Building the Kantorovich potential of three electrons on 8 sites of a simple cubic lattice

A finite lattice model has three electrons, at most one per site. The sites are A (1,2,0), B (2,2,0), C (3,2,0), D (2,0,1), E (0,1,1), F (1,1,1), G (2,1,1), H (2,2,1). The Coulomb pair energy 60/r is rounded to w = 60, 42, 35, 30, 27, 24, 18 at squared distances r² = 1, 2, 3, 4, 5, 6, 11. The mean occupations are ρ = A 0.2, B 0.4, C 0.2, D 0.6, E 0.6, F 0.2, G 0.4, H 0.4. A plan is a mixture of configurations (lists of occupied sites) with these means, and V is the least mean repulsion of any plan. No quantum state with these occupations has less.

The pair energies are
   B  C  D  E  F  G  H
A 60 30 24 35 42 35 42
B    60 27 24 35 42 60
C       24 18 24 35 42
D          27 42 60 30
E             60 30 27
F                60 42
G                   60

Given any potential u on the sites, call a configuration's repulsion minus its sum of u its net energy. If c is the lowest of the 56 net energies, averaging gives V ≥ c + Σ u_i ρ_i. Start from the Hartree potential Σ_{j≠i} w_ij ρ_j, rounded: u = A 105, B 102, C 91, D 81, E 71, F 129, G 121, H 107. The lowest is ACF, with c = 96 − 105 − 91 − 129 = −229, so V ≥ −229 + 288.2 = 59.2.

If every lowest configuration has at most k electrons in a set S, but ρ(S) > k, raising u on S by δ gains δ(ρ(S) − k), until a fuller configuration ties. Each step scans many sets for an S with a large gain. It lists the configurations that are lowest, then one that ties with them soonest and its present net energy.
1. S = DE has ρ = 1.2 but gets none from ACF. CDF has 1 there, at 90 − 91 − 81 − 129 = −211, so δ = 18. Now u = (105, 102, 91, 99, 89, 129, 121, 107), c = −229, V ≥ 80.8.
2. S = ABCDEGH has ρ = 2.8 but gets 2 from ACF, CDF. CEG has 3 there, at 83 − 91 − 89 − 121 = −218, so δ = 11. Now u = (116, 113, 102, 110, 100, 129, 132, 118), c = −251, V ≥ 89.6.
3. S = BDEH has ρ = 2 but gets at most 1 from ACF, CDF, CEG. BEG has 2 there, at 96 − 113 − 100 − 132 = −249, so δ = 2. Now u = (116, 115, 102, 112, 102, 129, 132, 120), c = −253, V ≥ 91.6.
4. S = DEH has ρ = 1.6 but gets 1 from BEG, CDF, CEG. ADH has 2 there, at 96 − 116 − 112 − 120 = −252, so δ = 1. Now u = (116, 115, 102, 113, 103, 129, 132, 121), c = −254, V ≥ 92.2.
5. S = DE has ρ = 1.2 but gets 1 from ADH, BEG, CDF, CEG. BDE has 2 there, at 78 − 115 − 113 − 103 = −253, so δ = 1. Now u = (116, 115, 102, 114, 104, 129, 132, 121), c = −255, V ≥ 92.4.

The lowest configurations can now be mixed into ρ, and such a plan attains the bound:
probability | configuration | repulsion | sum of u
0.4 | BEG | 24 + 42 + 30 = 96 | 351
0.2 | ADH | 24 + 42 + 30 = 96 | 351
0.2 | CDF | 24 + 24 + 42 = 90 | 345
0.2 | DEH | 27 + 30 + 27 = 84 | 339
Hence V = 0.4·96 + 0.2·96 + 0.2·90 + 0.2·84 = 92.4, which is 51.84 below the mean field, Σ_{i<j} w_ij ρ_i ρ_j = 144.24. Relative to that 51.84, the gap was 64% initially, 22% after step 1, 1.5% after step 3 and 0.39% after step 4.

A state with this density exceeds V by its mean net energy above c. The next configurations are ACD (1 above), BDF (1 above), AEG (3 above), ACF (4 above), ADF (4 above) and CDE (4 above). So any state with this density, quantum or classical, whose repulsion is at most 92.5 has at least 90% of its probability on the six lowest ones.